Lower bounds from spin-reflection positivity for a C₁₂H₁₂ non-Kekulé diradical with one square in the Hubbard model

The molecule is C₁₂H₁₂, with the SMILES [CH2]C(=C)C=C(C([CH2])=C)C1=CC=C1. Its 12 carbons, numbered in that order, have one π orbital each, and the 12 bonds are 1–2–3, 4–5–6–7, 9–10–11–12, 2–4, 5–9, 6–8 and 9–12. The Hamiltonian is H = −t Σ hᵢⱼ + U Σ nᵢ↑nᵢ↓, where hᵢⱼ = Σσ (c†ᵢσ cⱼσ + h.c.) hops along a bond. Here t = 1 and U = 4, so energies are in units of t.

E(M) is the lowest energy of this finite lattice model with 12 π electrons and Sᶻ = M, that is, with total spin at least M. We certify these energies and the spin gap.

Bounds are rounded outwards (lower ones down, upper ones up), unless marked ≈. Differences and percentages come from the printed numbers, and errors marked < are rounded up.

Atoms 1, 3, 4, 6, 9 and 11 form one sublattice, against six in the other, and we start from half the difference, M = 0. Exchange particles and holes for the down spins, with a sign on one sublattice. A state becomes a 924×924 matrix W, indexed by the occupations a of six up electrons and b of six down holes. H acts as L(W) = TW + WT + D∘W, where T is the spinless hopping, ∘ multiplies entries, and D(a, b) = 24 − 4a·b. The cross term is minus a Gram matrix.

Replacing a Hermitian W by |W| can't raise that term and changes no other, so some lowest state has W₀ ⪰ 0 (Lieb). If W ≻ 0 and L(W) ⪰ eW, then E(0) tr(W₀W) = tr(W₀L(W)) ≥ e tr(W₀W). This matrix form of Barta's bound needs only 924×924 factorizations for 853,776 amplitudes. The Hückel levels are ±2.327, ±1.848, ±1.608, ±0.765 and 0 (four times). W = 1 has L(W) = 2T, so the lowest six give e ≈ 2×(−6.548) = −13.096. The best determinant found gives −5.41096 and a converged Lanczos vector −6.32054. Errors below are measured from the latter, as shares of the correlation energy between the two, 0.90958.

The matrix exp(−βT) is a projected spin-density-wave state, and multiplying its entries by exp(−gD), a Gutzwiller factor, keeps it positive. With tr W² = 1 and δ = 10⁻⁷ added to the diagonal, the largest e and the Rayleigh quotient bracket E(0) (a dash is below −100):

β | g = 0 | g = 0.05 | g = 0.1 | g = 0.2 | g = 0.3
0.3 | [−8.0, −5.0] | [−8.6, −4.5] | [−9.2, −4.0] | [−10.2, −2.9] | [−11.1, −2.1]
0.5 | [−21, −5.66] | [−7.7, −5.64] | [−7.8, −5.34] | [−9.0, −4.3] | [−10.1, −3.2]
0.7 | [−61, −5.45] | [−17, −5.87] | [−7.29, −5.90] | [−8.2, −5.1] | [−9.4, −4.0]
1.5 | [–, −4.0] | [−47, −5.1] | [−17, −5.83] | [−8.1, −6.05] | [−8.5, −5.1]
3 | [–, −3.2] | [−59, −4.5] | [−28, −5.39] | [−14.6, −5.97] | [−11.8, −5.35]
10 | [–, −2.9] | [−72, −4.2] | [−44, −5.2] | [−34, −5.87] | [−36, −5.32]

The best lower bound here, at β = 0.7 and g = 0.1, errs by 107%, and the best upper bound, at β = 1.5 and g = 0.2, by 30%. Lanczos vectors grown from W = 1 needn't be positive, so δ is tuned for their lower bounds.

steps | least eigenvalue of W | δ | E(0) ≥ | error | E(0) ≤ | error
4 | −0.01 | 0.03 | −8.08 | 193% | −5.535 | 86%
8 | −0.005 | 0.03 | −7.90 | 174% | −6.196 | 14%
12 | −0.003 | 0.03 | −9.10 | 306% | −6.279 | 4.6%
16 | −0.001 | 0.03 | −9.68 | 369% | −6.301 | 2.1%
24 | −2×10⁻⁴ | 0.003 | −7.96 | 180% | −6.3192 | 0.15%
32 | −2×10⁻⁵ | 3×10⁻⁴ | −6.81 | 54% | −6.32040 | 0.015%
48 | 4×10⁻⁶ | 10⁻⁵ | −6.337 | 1.8% | −6.32054 | <0.002%

After 109 Lanczos steps, W's eigenvalues begin 0.437, 0.437, 0.305, 0.305 and 0.142. With δ = 10⁻⁹ it proves −6.32055 ≤ E(0) ≤ −6.32054, in 15 s. Other sectors go the same way.

M | size of W | free electrons | E(M) ≥ | E(M) ≤ | E(M) − E(M − 1)
0 | 924 | −13.096 | −6.3206 | −6.3205 | –
1 | 792 | −13.096 | −6.2946 | −6.2945 | [0.0259, 0.0261]
2 | 495 | −13.096 | −6.0943 | −6.0942 | [0.2002, 0.2004]
3 | 220 | −11.566 | −5.4173 | −5.4172 | [0.6769, 0.6771]
4 | 66 | −8.350 | −3.8410 | −3.8409 | [1.5762, 1.5764]
5 | 12 | −4.654 | −2.1297 | −2.1296 | [1.7112, 1.7114]
6 | 1 | 0.000 | 0.0000 | 0.0000 | [2.1296, 2.1297]

So the ground state is a singlet, and the lowest state of higher spin is 0.0259 to 0.0261 above it, against 0.000 for free electrons.